Checking a proposed bound for six Majorana fermions with seven couplings

The γᵢ are Hermitian, with γᵢγⱼ + γⱼγᵢ = 2δᵢⱼ, and act on 8 states, of both fermion parities. A string is a Hermitian product such as iγ₁γ₂, and squares to 1. A bound on the lowest eigenvalue E₀ is claimed by adding the numbered lines. Is the proof sound, and is the claim true?
  (a) H = iγ₁γ₅ + iγ₂γ₃ + iγ₃γ₆ + γ₁γ₂γ₃γ₆ − γ₁γ₂γ₄γ₆ + γ₁γ₄γ₅γ₆ + γ₃γ₄γ₅γ₆
    (1) iγ₂γ₃ + iγ₃γ₆ + γ₁γ₄γ₅γ₆ ≥ −√3, as these anticommute
    (2) iγ₁γ₅ + γ₁γ₂γ₃γ₆ − γ₁γ₂γ₄γ₆ ≥ −√3, as these anticommute
    (3) γ₃γ₄γ₅γ₆ ≥ −1
    Claim: E₀ ≥ −1 − 2√3
  (b) H = −2iγ₁γ₅ + 2iγ₂γ₃ + 2iγ₃γ₆ + 2γ₁γ₂γ₃γ₆ + γ₁γ₂γ₄γ₆ − 3γ₁γ₄γ₅γ₆ + γ₃γ₄γ₅γ₆
    (1) 2iγ₂γ₃ + γ₃γ₄γ₅γ₆ ≥ −√5, as these anticommute
    (2) −2iγ₁γ₅ + 2γ₁γ₂γ₃γ₆ ≥ −2√2, as these anticommute
    (3) 2iγ₃γ₆ + γ₁γ₂γ₄γ₆ − 3γ₁γ₄γ₅γ₆ ≥ −√14, as these anticommute
    Claim: E₀ ≥ −2√2 − √5 − √14
  (c) H = 2iγ₁γ₅ + iγ₂γ₃ + iγ₃γ₆ + 2γ₁γ₂γ₃γ₆ + 2γ₁γ₂γ₄γ₆ − γ₁γ₄γ₅γ₆ + 2γ₃γ₄γ₅γ₆
    (1) iγ₂γ₃ + iγ₃γ₆ ≥ −√2, as these anticommute
    (2) 2iγ₁γ₅ + 2γ₁γ₂γ₃γ₆ + 2γ₁γ₂γ₄γ₆ ≥ −2√3, as these anticommute
    (3) −γ₁γ₄γ₅γ₆ + 2γ₃γ₄γ₅γ₆ ≥ −√5, as these anticommute
    Claim: E₀ ≥ −√2 − 2√3 − √5

Proved bounds are rounded outwards (lower ones down, upper ones up). Percentages come from the rounded numbers as printed.

(a) Line by line:
(1) iγ₂γ₃ and γ₁γ₄γ₅γ₆ commute, and leave the cross term 2(iγ₂γ₃)(γ₁γ₄γ₅γ₆) = 2iγ₁γ₂γ₃γ₄γ₅γ₆. The square is 3 + 2iγ₁γ₂γ₃γ₄γ₅γ₆, so the minimum is −√5, not −√3.
(2) (iγ₁γ₅ + γ₁γ₂γ₃γ₆ − γ₁γ₂γ₄γ₆)² = 3, so the minimum is −√3.
(3) (γ₃γ₄γ₅γ₆)² = 1, so the minimum is −1.
The left sides add up to H. With line (1) corrected, the argument proves only E₀ ≥ −√5 − √3 − 1 = −1 − √3 − √5 ≥ −4.9682, against the claimed −1 − 2√3 ≈ −4.4641.

For an upper bound, start from the state with iγ₁γ₂ = iγ₄γ₅ = iγ₃γ₆ = −1. With c = cos θ and s = sin θ, U = exp(iθG/2) has U†PU = cP + i·sPG if P anticommutes with G. Apply U in turn for
  G = iγ₁γ₃, c₁ = 21/29, s₁ = −20/29
  G = γ₁γ₂γ₃γ₄, c₂ = 4/5, s₂ = −3/5
Only products of the fixed strings have nonzero means in the starting state, so ⟨iγ₁γ₅⟩ = −s₁s₂ = −12/29, ⟨iγ₂γ₃⟩ = ⟨γ₁γ₄γ₅γ₆⟩ = s₁ = −20/29, ⟨iγ₃γ₆⟩ = −c₁c₂ = −84/145, ⟨γ₁γ₂γ₃γ₆⟩ = −c₂ = −4/5, ⟨γ₁γ₂γ₄γ₆⟩ = −c₁s₂ = 63/145, ⟨γ₃γ₄γ₅γ₆⟩ = −c₁ = −21/29. This gives ⟨H⟩ = −12/29 − 20/29 − 84/145 − 4/5 − 63/145 − 20/29 − 21/29 = −628/145 ≤ −4.3310. That does not contradict the claim.

On any set of mutually anticommuting strings P, Σ⟨P⟩² ≤ 1, because the operator Σ⟨P⟩P has the mean Σ⟨P⟩² and squares to that same number. These inequalities can be added with weights. The weighted sets
  1 × {iγ₂γ₃, iγ₃γ₆, γ₁γ₂γ₄γ₆}
  1 × {iγ₁γ₅, γ₁γ₂γ₃γ₆, γ₁γ₂γ₄γ₆}
  1 × {γ₁γ₄γ₅γ₆, γ₃γ₄γ₅γ₆}
add up to ⟨iγ₁γ₅⟩² + ⟨iγ₂γ₃⟩² + ⟨iγ₃γ₆⟩² + ⟨γ₁γ₂γ₃γ₆⟩² + 2⟨γ₁γ₂γ₄γ₆⟩² + ⟨γ₁γ₄γ₅γ₆⟩² + ⟨γ₃γ₄γ₅γ₆⟩² ≤ 3. By Cauchy–Schwarz, with each squared coupling divided by its coefficient in that sum,
  ⟨H⟩² ≤ 3·(1 + 1 + 1 + 1 + 1/2 + 1 + 1) = 39/2,
so E₀ ≥ −√78/2 ≥ −4.4159. The claim is true, though its proof was not sound.

Hence −4.4159 ≤ E₀ ≤ −4.3310, a gap of 2.0% of the trial energy's depth below the spectrum's mean (at 0). Numerically (uncertified) E₀ ≈ −4.3760, so the upper bound has 53% of the slack.

(b) Line by line:
(1) (2iγ₂γ₃ + γ₃γ₄γ₅γ₆)² = 5, so the minimum is −√5.
(2) (−2iγ₁γ₅ + 2γ₁γ₂γ₃γ₆)² = 8, so the minimum is −2√2.
(3) (2iγ₃γ₆ + γ₁γ₂γ₄γ₆ − 3γ₁γ₄γ₅γ₆)² = 14, so the minimum is −√14.
The left sides add up to H. So the proof is sound, and E₀ ≥ −2√2 − √5 − √14 ≥ −8.8062.

For an upper bound, start from the state with iγ₂γ₃ = iγ₁γ₆ = −1, iγ₄γ₅ = 1. Apply U in turn for
  G = γ₂γ₃γ₅γ₆, c₁ = 21/29, s₁ = 20/29
  G = iγ₃γ₄, c₂ = 24/25, s₂ = 7/25
Then ⟨iγ₁γ₅⟩ = s₁ = 20/29, ⟨iγ₂γ₃⟩ = −c₂ = −24/25, ⟨iγ₃γ₆⟩ = −s₁s₂ = −28/145, ⟨γ₁γ₂γ₃γ₆⟩ = −c₁c₂ = −504/725, ⟨γ₁γ₂γ₄γ₆⟩ = −c₁s₂ = −147/725, ⟨γ₁γ₄γ₅γ₆⟩ = c₂ = 24/25, ⟨γ₃γ₄γ₅γ₆⟩ = 0. This gives ⟨H⟩ = −2·(20/29) + 2·(−24/25) + 2·(−28/145) + 2·(−504/725) − 147/725 − 3·(24/25) = −1183/145 ≤ −8.1586.

Hence −8.8062 ≤ E₀ ≤ −8.1586, a gap of 7.9% of the trial energy's depth below the spectrum's mean (at 0). Numerically E₀ ≈ −8.1833, so the lower bound has 96% of the slack.

(c) Line by line:
(1) (iγ₂γ₃ + iγ₃γ₆)² = 2, so the minimum is −√2.
(2) (2iγ₁γ₅ + 2γ₁γ₂γ₃γ₆ + 2γ₁γ₂γ₄γ₆)² = 12, so the minimum is −2√3.
(3) (−γ₁γ₄γ₅γ₆ + 2γ₃γ₄γ₅γ₆)² = 5, so the minimum is −√5.
The left sides add up to H. So the proof is sound, and E₀ ≥ −√2 − 2√3 − √5 ≥ −7.1144.

For an upper bound, start from the uniform mixture with γ₁γ₂γ₄γ₆ = γ₃γ₄γ₅γ₆ = −1. Apply U in turn for
  G = iγ₃γ₄, c₁ = 21/29, s₁ = −20/29
  G = γ₁γ₃γ₄γ₆, c₂ = 24/25, s₂ = 7/25
  G = iγ₁γ₃, c₃ = 24/25, s₃ = 7/25
  G = γ₂γ₄γ₅γ₆, c₄ = 40/41, s₄ = 9/41
Then ⟨iγ₁γ₅⟩ = −s₂c₃c₄ + c₁c₂c₃s₄ = −86016/743125, ⟨iγ₂γ₃⟩ = c₁s₂c₃c₄ − c₂c₃s₄ = −9216/743125, ⟨iγ₃γ₆⟩ = s₁s₃s₄ = −252/5945, ⟨γ₁γ₂γ₃γ₆⟩ = s₁c₂ = −96/145, ⟨γ₁γ₂γ₄γ₆⟩ = −c₁c₂c₃c₄ − s₂c₃s₄ = −527688/743125, ⟨γ₁γ₄γ₅γ₆⟩ = c₂s₃c₄ + c₁s₂s₃s₄ = 204141/743125, ⟨γ₃γ₄γ₅γ₆⟩ = −c₂c₃c₄ − c₁s₂c₃s₄ = −699912/743125. This gives ⟨H⟩ = 2·(−86016/743125) − 9216/743125 − 252/5945 + 2·(−96/145) + 2·(−527688/743125) − 204141/743125 + 2·(−699912/743125) ≤ −5.1890.

Hence −7.1144 ≤ E₀ ≤ −5.1890, a gap of 37% of the trial energy's depth below the spectrum's mean (at 0). Numerically E₀ ≈ −6.0164, so the lower bound has 57% of the slack.